Is there a bond in the 6hσ state of OH⁸⁺?

An electron in ℝ³ has H = −½Δ − 8/r_A − 1/r_B in atomic units, with A and B fixed R apart. In ξ = (r_A+r_B)/R and η = (r_B−r_A)/R, the level that becomes 6h in the united atom, 6hσ, has axial angular momentum m = 0, no node in ξ and 5 nodes in η. With its energy E(R), does W = E + 8/R have a well, or dip under its limit at infinite R?

Bounds are rounded outwards (lower ones down, upper ones up), with the well's depth rounded down and distances after "good to" up. The percentage comes from the printed numbers.

The levels 1sσ, 2pσ, … differ only in η nodes and never cross. At large R the first 5 go to A's n = 1 to 5, so 6hσ ends at −8/9 on A, with n = 6 and parabolic numbers n₁ = 0, n₂ = 5. There W ≈ −8/9 + 7/R − 45/(8R²) − 1035/(32R³) (uncertified), which repels at long range through the charges 1 and 7 of the fragments.

With E = −2p²/R², 2r_Ar_B(H−E) is the sum of X = −∂(ξ²−1)∂ + p²(ξ²−1) − 9Rξ on ξ > 1 and Y = −∂(1−η²)∂ + p²(1−η²) − 7Rη on |η| < 1. X's lowest eigenvalue α and Y's sixth β grow with p and cancel at the level, so 6hσ lies above a trial energy exactly when α + β > 0 there. On Laguerre and Legendre series, X and Y are diagonal plus a sum of squares. Dropping the squares beyond a cut gives exact floors under α and β, and zeroing the coefficients beyond it gives ceilings.
An uncertified scan of the curve suggests three distances, and their energies the trial value W = −0.51, where p² = 4R + 0.255R²:
R = 8, p² ≈ 48.320: α ≥ −63.1 and β ≥ 64.6, so α + β ≥ 1.5.
R = 10, p² ≈ 65.500: α ≤ −79.20 and β ≤ 79.16, so α + β ≤ −0.04.
R = 12, p² ≈ 84.720: α ≥ −95.277 and β ≥ 95.297, so α + β ≥ 0.02.
So W is under −0.51 at 10 but above it at 8 and 12, and has a minimum between. Shorter cuts at N Laguerre and L Legendre terms show how many that takes:
N | L | W(8) ≥ | W(10) ≤ | W(12) ≥ | well? | time
2 | 7 | −2.4297 | −0.1330 | −12.1613 | undecided | 10 ms
2 | 9 | −1.2374 | −0.3632 | −4.3200 | undecided | 10 ms
2 | 11 | −0.5193 | −0.4920 | −1.4770 | undecided | 10 ms
2 | 13 | −0.4777 | −0.5089 | −0.5350 | undecided | 10 ms
3 | 15 | −0.4350 | −0.5118 | −0.5097 | yes | 10 ms
4 | 17 | −0.4345 | −0.5119 | −0.5092 | yes | 10 ms

Closer triples narrow it. W(10.4) is at least 0.00016 under W(10.2) and 9.3×10⁻⁵ under W(10.6). W(10.42) is at least 8.2×10⁻⁷ under W(10.4) and 1.6×10⁻⁶ under W(10.44). W(10.416) is at least 1.9×10⁻⁸ under W(10.414) and 5.5×10⁻⁹ under W(10.418). So a minimum lies within 0.002 of 10.416, where W ≤ −0.5126.

Here are more enclosures along 6hσ. The kinetic energy T, and W's slope, which the virial theorem gives as −(W+T)/R from unrounded values, are uncertified.
R | E | W + 8/9 | T | slope
6.2 | [−1.437, −1.436] | [0.742, 0.744] | 1.66 | −0.24
8.3 | [−1.424, −1.423] | [0.428, 0.430] | 1.08 | −0.075
10.4 | [−1.282, −1.281] | [0.376, 0.378] | 0.514 | −0.00010
13 | [−1.123, −1.122] | [0.381, 0.383] | 0.478 | 0.0022
16.5 | [−0.988, −0.987] | [0.385, 0.387] | 0.504 | −0.00010
26 | [−0.939, −0.938] | [0.257, 0.259] | 0.875 | −0.0094

To cover the gaps between these points, note that the product RE falls as R grows, with slope −T. So a floor under E at R keeps W ≥ −0.52 inwards as far as (RE + 8)/(−0.52):
E(16.5) ≥ −0.988 gives RW ≥ −8.302, good to 15.97.
E(15.97) ≥ −1.004 gives RW ≥ −8.03388, good to 15.45.
E(15.45) ≥ −1.021 gives RW ≥ −7.77445, good to 14.96.
E(14.96) ≥ −1.039 gives RW ≥ −7.54344, good to 14.51.
E(14.51) ≥ −1.056 gives RW ≥ −7.32256, good to 14.09.
E(14.09) ≥ −1.073 gives RW ≥ −7.11857, good to 13.69.
E(13.69) ≥ −1.09 gives RW ≥ −6.9221, good to 13.32.
E(13.32) ≥ −1.107 gives RW ≥ −6.74524, good to 12.98.
E(12.98) ≥ −1.123 gives RW ≥ −6.57654, good to 12.65.
E(12.65) ≥ −1.14 gives RW ≥ −6.421, good to 12.35.
In all, 33 steps reach 0, the shortest 0.14 long at R = 10.4. W ≥ −0.5145 takes 71 steps (0.6 s). W ≥ −0.5129 takes 190 steps (1.6 s).

So the least W for R ≤ 16.5 is in [−0.5129, −0.5126], a gap of 2.9% of the depth 0.0102 that comes next. Leaving the well outwards costs at least 0.0102 hartree, as W(16.5) ≥ −0.5024. Its bottom is at least 0.37 above −8/9, so this well is only metastable.